Weighted clusters for the spin-1/2 J–Q model on the stacked triangular kagome lattice, J = (0.2, 0.8, 1, 0.5), Q = 0.5

Spins 1/2 sit on the infinite stacked triangular kagome lattice (identical layers directly above each other). Its 3D cell has nine sites (A1 to A3, B1 to B6), and B5(0,−1,0) is B5 shifted by (0,−1,0) cells. Each cell's 27 bonds form four symmetry classes:
class 1, J₁ = 0.2: A1–B1, A1–B3, A1–B5(0,−1,0), A1–B6(0,−1,0), A2–B1, A2–B2, A2–B4, A2–B5, A3–B2, A3–B3, A3–B4(−1,0,0), A3–B6(−1,0,0) (in a layer, making sheets)
class 2, J₂ = 0.8: B1–B2, B1–B3, B2–B3, B4–B5, B4–B6, B5–B6 (in a layer, making triangles)
class 3, J₃ = 1: A1–A1(0,0,1), A2–A2(0,0,1), A3–A3(0,0,1) (between layers, making chains)
class 4, J₄ = 0.5: B1–B1(0,0,1), B2–B2(0,0,1), B3–B3(0,0,1), B4–B4(0,0,1), B5–B5(0,0,1), B6–B6(0,0,1) (between layers, making chains)
H = Σ J Sᵢ·Sⱼ − Q Σ R counts each bond once, with Q = 0.5 and ħ = 1. Each cell has a term R on the rings B1–B1(0,0,1)–B2(0,0,1)–B2, B1–B1(0,0,1)–B3(0,0,1)–B3, B2–B2(0,0,1)–B3(0,0,1)–B3, B4–B4(0,0,1)–B5(0,0,1)–B5, B4–B4(0,0,1)–B6(0,0,1)–B6 and B5–B5(0,0,1)–B6(0,0,1)–B6. On a ring 1–2–3–4, R = Π₁₂Π₃₄ + Π₁₄Π₂₃, with the singlet projector Πᵢⱼ = 1/4 − Sᵢ·Sⱼ. Bound the ground-state energy per site, e.

Bounds are rounded outwards (lower ones down, upper ones up). Unless stated otherwise, gaps and percentages come from the printed numbers.

Let c₁, c₂, c₃, c₄ be the means of ⟨S·S⟩ over each class and r that of ⟨R⟩ over the rings. Then e = (4/15)c₁ + (8/15)c₂ + (1/3)c₃ + (1/3)c₄ − (1/3)r. One bond has S·S = −3/4, 1/4 at total spin 0, 1, with levels −0.15, 0.05 in class 1; −0.6, 0.2 in class 2; −0.75, 0.25 in class 3; −0.375, 0.125 in class 4. R lies between 0 and 3/2. Term by term, e ≥ −(4/3) × 0.15 − (2/3) × 0.6 − 0.75 − (2/3) × 0.375 = −1.6000.

Any state bounds e from above. These repeat a unit along the given cell vectors, perhaps with commuting or disjoint gates on top, so that interval arithmetic can evaluate them on the infinite lattice.
optimized unit | repeated by | e ≤
18 unentangled spins | (1,0,0) (0,1,0) (0,0,2) | −0.3968
one 10-site and one 8-site cluster | (1,0,0) (0,1,0) (0,0,2) | −0.5925
one 10-site and one 8-site cluster joined by four 4-site and one 2-site gate | (1,0,0) (0,1,0) (0,0,2) | −0.6129

For Anderson's cluster bound, spread one cell's total couplings, 2.4 for c₁, 4.8 for c₂, 3 for c₃, 3 for c₄ and −3 for r, over the matching terms in a cluster, to make an operator W. Averaged over its symmetry copies, ⟨W⟩ = 9e in the ground state, so e ≥ λ/9 for its lowest eigenvalue λ. The weights can be tuned, and other terms added with weights that cancel over equivalent places, since neither changes that average. These are five of 37 clusters tried with tuned weights, each the best trade-off of bound and simplicity in its size range, except III, picked as a weaker contrast:
I, a square with four of its twelve neighbours: B1, B2, B2(0,0,1), B1(0,0,1), B3, B3(0,0,1), A2, A2(0,0,1)
II, a triangle with seven of its eleven neighbours: A2, B1, B2, B3, A2(0,0,1), A2(0,0,−1), B1(0,0,1), B1(0,0,−1), B2(0,0,1), B2(0,0,−1)
III, a square with eight of its twelve neighbours: B1, B2, B2(0,0,1), B1(0,0,1), B3, B3(0,0,1), A2, A2(0,0,1), A1, A3, A1(0,0,1), A3(0,0,1)
IV, B1 with its six neighbours and six further sites: B1, B2, B3, A2, A1, B1(0,0,1), B1(0,0,−1), B2(0,0,1), B2(0,0,−1), B3(0,0,1), B3(0,0,−1), A2(0,0,1), A2(0,0,−1)
V, a triangle with nine of its eleven neighbours and four further sites: A2, B1, B2, B3, A1, A3, A2(0,0,1), A2(0,0,−1), B3(0,0,1), B3(0,0,−1), B1(0,0,1), B1(0,0,−1), B2(0,0,1), B2(0,0,−1), A2(0,0,2), A2(0,0,−2)

The table has certified lower bounds on e, with the number of free weights in brackets. The gap is from a row's best bound to the best trial state's energy, relative to 0.5712, that state's depth below the infinite-temperature energy −1/24.
cluster | sites | bonds by class | equal weights | tuned weights | added pair terms | added four-site terms | gap | seconds
I | 8 | 4+6+1+3 | −0.9987 | −0.9961 (3) | −0.9960 (4) | −0.9950 (13) | 67% | 0.3
II | 10 | 6+5+2+4 | −0.9099 | −0.7244 (3) | −0.7148 (5) | −0.7115 (16) | 17% | 0.4
III | 12 | 12+6+3+3 | −0.9946 | none free | none free | none free | 67% | <0.1
IV | 13 | 8+9+2+6 | −0.7401 | −0.7031 (14) | −0.7004 (33) | not run | 15% | 2
V | 16 | 10+9+4+6 | −0.7113 | −0.6929 (9) | −0.6871 (26) | not run | 13% | 22
On V, tuned weights close 19% of the gap from −0.7113 and added pair terms 5.9%. The 10 sites of II beat the 12 of III by 0.2831.

Number the sites of V from 1 to 16. Each row's terms share its weight evenly.
for | terms | equal weight | mean in a ground state of that W | tuned weight
c₁ | 1–2, 1–3 | 0.48 | −0.078 | 1.4
c₁ | 2–5, 3–6 | 0.48 | −0.003 | 0.5
c₁ | 4–5, 4–6 | 0.48 | −0.108 | 0.3
c₁ | 7–11, 7–13, 8–12, 8–14 | 0.96 | −0.102 | 0.2
c₂ | 2–3 | 8/15 | −0.101 | 2.3
c₂ | 2–4, 3–4 | 16/15 | −0.212 | 4.2
c₂ | 9–11, 9–13, 10–12, 10–14 | 32/15 | −0.300 | −1.1
c₂ | 11–13, 12–14 | 16/15 | −0.032 | −0.6
c₃ | 1–7, 1–8 | 1.5 | −0.379 | 2.1
c₃ | 7–15, 8–16 | 1.5 | −0.565 | 0.9
c₄ | 2–11, 2–12, 3–13, 3–14 | 2 | −0.432 | 2.6
c₄ | 4–9, 4–10 | 1 | −0.402 | 0.4
r | 2–11–13–3, 12–2–3–14 | −1 | 0.735 | −1.1
r | 2–11–9–4, 3–13–9–4, 12–2–4–10, 14–3–4–10 | −2 | 0.919 | −1.9
Equal weights let c₂ be −0.300 on 9–11 but −0.032 on the equivalent 11–13. Tuning gives these two terms the weights −0.28 and −0.30, and both means become −0.202 in a mixture of the tuned W's lowest states. For total Sᶻ = 0, 1, 2, 3, 4, W's lowest levels are −6.2364, −6.2352, −6.2299, −6.0715, −5.5365, and no other sector goes below the least of them. With these rounded weights, interval Cholesky factorization proves W ≥ −6.2365, so e ≥ −0.6930. The table's −0.6929 comes from a separate certificate, with the weights tuned to seven decimals.

That optimum still tells apart operators that the lattice makes equivalent. Added terms equalize the sets (a) and (b) in turn, each the best of up to four tried, using seven of the 17 further free weights.
set | added terms | mean just before its turn | weight
(a) | S·S on 1–11, 1–12, 1–13, 1–14 | 0.069 | 0.18
(a) | S·S on 2–7, 2–8, 3–7, 3–8 | 0.052 | −1.1
(a) | S·S on 5–9, 5–10, 6–9, 6–10 | 0.103 | 0.3
(a) | S·S on 5–11, 5–12, 6–13, 6–14 | 0.102 | 0.34
(a) | S·S on 11–15, 12–16, 13–15, 14–16 | 0.081 | 0.28
(b) | S·S on 1–9, 1–10 | −0.118 | −0.05
(b) | S·S on 4–7, 4–8 | −0.070 | 0.11
(b) | S·S on 5–13, 5–14, 6–11, 6–12 | −0.282 | −0.05
(b) | S·S on 9–15, 10–16 | −0.187 | −0.01
The 14 earlier weights are now 0.55, 0.85, 0.77, 0.23, 2.41, 4.58, −1.47, −0.72, 1.98, 1.02, 2.14, 0.86, −0.99, −2.01. With this rounding, W ≥ −6.1870, so e ≥ −0.6875, a gain of 0.0055. With unrounded weights, the two steps bring 77% and 23% of the gain. The table's −0.6871 comes from a separate certificate, with all 26 free weights tuned to seven decimals.

The best lower bound is the table's entry for V with added pair terms, whose certificate isn't printed. So −0.6871 ≤ e ≤ −0.6129, which is 0.2161 to 0.2903 below the unentangled state's −0.3968.
uncertified mean | optimum of cluster V | best trial state | difference × coefficient in e
c₁ | −0.0530 | −0.0360 | 0.0045
c₂ | −0.2042 | −0.2098 | −0.0030
c₃ | −0.4633 | −0.4210 | 0.0141
c₄ | −0.3971 | −0.3095 | 0.0292
r | 0.8315 | 0.7438 | 0.0292
The last column adds up to 0.0740, which differs from cluster V's gap of 0.0742 owing to rounding.

Retuning cluster IV, without added terms, at other values of Q gives these bounds, beside some of its uncertified means:
Q | e ≥ | r
−0.1 | −0.3830 | 0.72
0.1 | −0.4853 | 0.79
0.3 | −0.5931 | 0.82
0.7 | −0.8142 | 0.84
0.9 | −0.9262 | 0.84
1.3 | −1.1513 | 0.85
Used as a trial state at another Q, the original ground state has energy e + (−(2/3)r)(Q − 0.5), which can't be below that row's bound. Since e ≤ −0.6129, Q = 1.3 gives r ≤ (−1.1513 + 0.6129)/(−8/15) ≤ 1.010 and Q = −0.1 gives r ≥ (−0.3830 + 0.6129)/0.4 ≥ 0.574.